Testing 13 moments of five fermion modes

The c are fermion operators, and n = c†c. Does any state have these means?
  (a) ⟨n₂⟩ = 0.5, ⟨n₃⟩ = 0.8, ⟨n₄⟩ = 0.7, ⟨n₁n₂⟩ = 0.2, ⟨n₂n₅⟩ = 0.2, ⟨n₃n₄⟩ = 0.5, ⟨n₄n₅⟩ = 0.5, ⟨c†₂c₄⟩ = −0.2, ⟨n₂c†₁c₅⟩ = 0.2, ⟨n₅c†₂c₄⟩ = 0, ⟨c†₁c†₃c₄c₂⟩ = 0.1, ⟨c†₁c†₄c₅c₂⟩ = 0, ⟨c†₂c†₄c₅c₃⟩ = 0.1
  (b) ⟨n₂⟩ = 0.7, ⟨n₃⟩ = 0.45, ⟨n₄⟩ = 0.95, ⟨n₁n₂⟩ = 0.55, ⟨n₂n₅⟩ = 0.2, ⟨n₃n₄⟩ = 0.35, ⟨n₄n₅⟩ = 0.7, ⟨c†₂c₄⟩ = 0.15, ⟨n₂c†₁c₅⟩ = −0.2, ⟨n₅c†₂c₄⟩ = 0.05, ⟨c†₁c†₃c₄c₂⟩ = 0.1, ⟨c†₁c†₄c₅c₂⟩ = −0.1, ⟨c†₂c†₄c₅c₃⟩ = 0
  (c) ⟨n₂⟩ = 0.46, ⟨n₃⟩ = 0.66, ⟨n₄⟩ = 0.44, ⟨n₁n₂⟩ = 0, ⟨n₂n₅⟩ = 0.2, ⟨n₃n₄⟩ = 0.2, ⟨n₄n₅⟩ = 0.2, ⟨c†₂c₄⟩ = −0.08, ⟨n₂c†₁c₅⟩ = −0.14, ⟨n₅c†₂c₄⟩ = −0.2, ⟨c†₁c†₃c₄c₂⟩ = 0.34, ⟨c†₁c†₄c₅c₂⟩ = 0.04, ⟨c†₂c†₄c₅c₃⟩ = 0.12
  (d) ⟨n₂⟩ = 0.28, ⟨n₃⟩ = 0.4, ⟨n₄⟩ = 0.6, ⟨n₁n₂⟩ = 0.16, ⟨n₂n₅⟩ = 0.04, ⟨n₃n₄⟩ = 0.36, ⟨n₄n₅⟩ = 0.16, ⟨c†₂c₄⟩ = −0.04, ⟨n₂c†₁c₅⟩ = −0.08, ⟨n₅c†₂c₄⟩ = −0.08, ⟨c†₁c†₃c₄c₂⟩ = 0, ⟨c†₁c†₄c₅c₂⟩ = −0.04, ⟨c†₂c†₄c₅c₃⟩ = 0

(a) For A = x₁·c†₁c₂ + x₂·c†₄c₃ + x₃·c†₅c₂ + x₄·c†₅c₄ with real x, every state has ⟨A†A⟩ = xᵀMx ≥ 0 (the G condition). Here Mᵢⱼ is the real part of ⟨Oᵢ†Oⱼ⟩, for the operators O in A. The given means are real, so the adjoint of each operator has the same mean:
  M₁₁ = ⟨n₂⟩ − ⟨n₁n₂⟩; M₁₂ = ⟨c†₁c†₃c₄c₂⟩; M₁₃ = −⟨n₂c†₁c₅⟩; M₁₄ = ⟨c†₁c†₄c₅c₂⟩
  M₂₂ = ⟨n₃⟩ − ⟨n₃n₄⟩; M₂₃ = −⟨c†₂c†₄c₅c₃⟩; M₂₄ = 0
  M₃₃ = ⟨n₂⟩ − ⟨n₂n₅⟩; M₃₄ = ⟨c†₂c₄⟩ − ⟨n₅c†₂c₄⟩
  M₄₄ = ⟨n₄⟩ − ⟨n₄n₅⟩
With the given numbers, M = [[0.3, 0.1, −0.2, 0], [0.1, 0.3, −0.1, 0], [−0.2, −0.1, 0.3, −0.2], [0, 0, −0.2, 0.2]]. No principal 2 × 2 minor is negative. Completing squares,
  10xᵀMx = 2(−x₃ + x₄)² + (−2x₁ − x₂ + x₃)² + (1/2)(−x₁ + 2x₂)² − (3/2)x₁².

The squared forms are independent, so a negative coefficient makes xᵀMx negative for some x, and no state has these means. For example, A = c†₁c₂ + 2c†₅c₂ + 2c†₅c₄ demands 5⟨n₂⟩ + 4⟨n₄⟩ + 8⟨c†₂c₄⟩ − ⟨n₁n₂⟩ − 4⟨n₂n₅⟩ − 4⟨n₄n₅⟩ − 4⟨n₂c†₁c₅⟩ − 8⟨n₅c†₂c₄⟩ + 4⟨c†₁c†₄c₅c₂⟩ ≥ 0, but 5·0.5 + 4·0.7 + 8·(−0.2) − 0.2 − 4·0.2 − 4·0.5 − 4·0.2 = −0.1.

(b) With the given numbers, M = [[0.15, 0.1, 0.2, −0.1], [0.1, 0.1, 0, 0], [0.2, 0, 0.5, 0.1], [−0.1, 0, 0.1, 0.25]]. Completing squares,
  20xᵀMx = 2(x₁ + x₂)² + (x₁ + 4x₃ − 2x₄)² + (10x₃ + x₄)² − 106x₃².

No state has these means: A = 2c†₁c₂ − c†₄c₃ − c†₅c₂ + c†₅c₄ demands 5⟨n₂⟩ + ⟨n₃⟩ + ⟨n₄⟩ − 2⟨c†₂c₄⟩ − 4⟨n₁n₂⟩ − ⟨n₂n₅⟩ − ⟨n₃n₄⟩ − ⟨n₄n₅⟩ + 4⟨n₂c†₁c₅⟩ + 2⟨n₅c†₂c₄⟩ − 4⟨c†₁c†₃c₄c₂⟩ + 4⟨c†₁c†₄c₅c₂⟩ − 2⟨c†₂c†₄c₅c₃⟩ ≥ 0, but 5·0.7 + 0.45 + 0.95 − 2·0.15 − 4·0.55 − 0.2 − 0.35 − 0.7 + 4·(−0.2) + 2·0.05 − 4·0.1 + 4·(−0.1) = −0.35.

(c) With the given numbers, M = [[0.46, 0.34, 0.14, 0.04], [0.34, 0.46, −0.12, 0], [0.14, −0.12, 0.26, 0.12], [0.04, 0, 0.12, 0.24]]. Completing squares,
  50xᵀMx = (1/3)(x₁ + 3x₃ + 6x₄)² + (2/5)(3x₁ − 3x₂ + 5x₃)² + (1/485)(103x₁ + 97x₂)² − (817/291)x₁².

No state has these means: A = c†₁c₂ − c†₄c₃ − c†₅c₂ demands 2⟨n₂⟩ + ⟨n₃⟩ − ⟨n₁n₂⟩ − ⟨n₂n₅⟩ − ⟨n₃n₄⟩ + 2⟨n₂c†₁c₅⟩ − 2⟨c†₁c†₃c₄c₂⟩ − 2⟨c†₂c†₄c₅c₃⟩ ≥ 0, but 2·0.46 + 0.66 − 0.2 − 0.2 + 2·(−0.14) − 2·0.34 − 2·0.12 = −0.02.

(d) With the given numbers, M = [[0.12, 0, 0.08, −0.04], [0, 0.04, 0, 0], [0.08, 0, 0.24, 0.04], [−0.04, 0, 0.04, 0.44]]. Completing squares,
  25xᵀMx = x₂² + (1/3)(3x₁ + 2x₃ − x₄)² + (1/42)(14x₃ + 5x₄)² + (141/14)x₄².

No square has a negative coefficient, which proves nothing by itself. But the means are those of −2|11000⟩ + |10010⟩ + 2|10001⟩ − |01100⟩ + |01010⟩ − |01001⟩ + 3|00110⟩ + 2|00011⟩ (created in the order of the modes), of squared norm 25.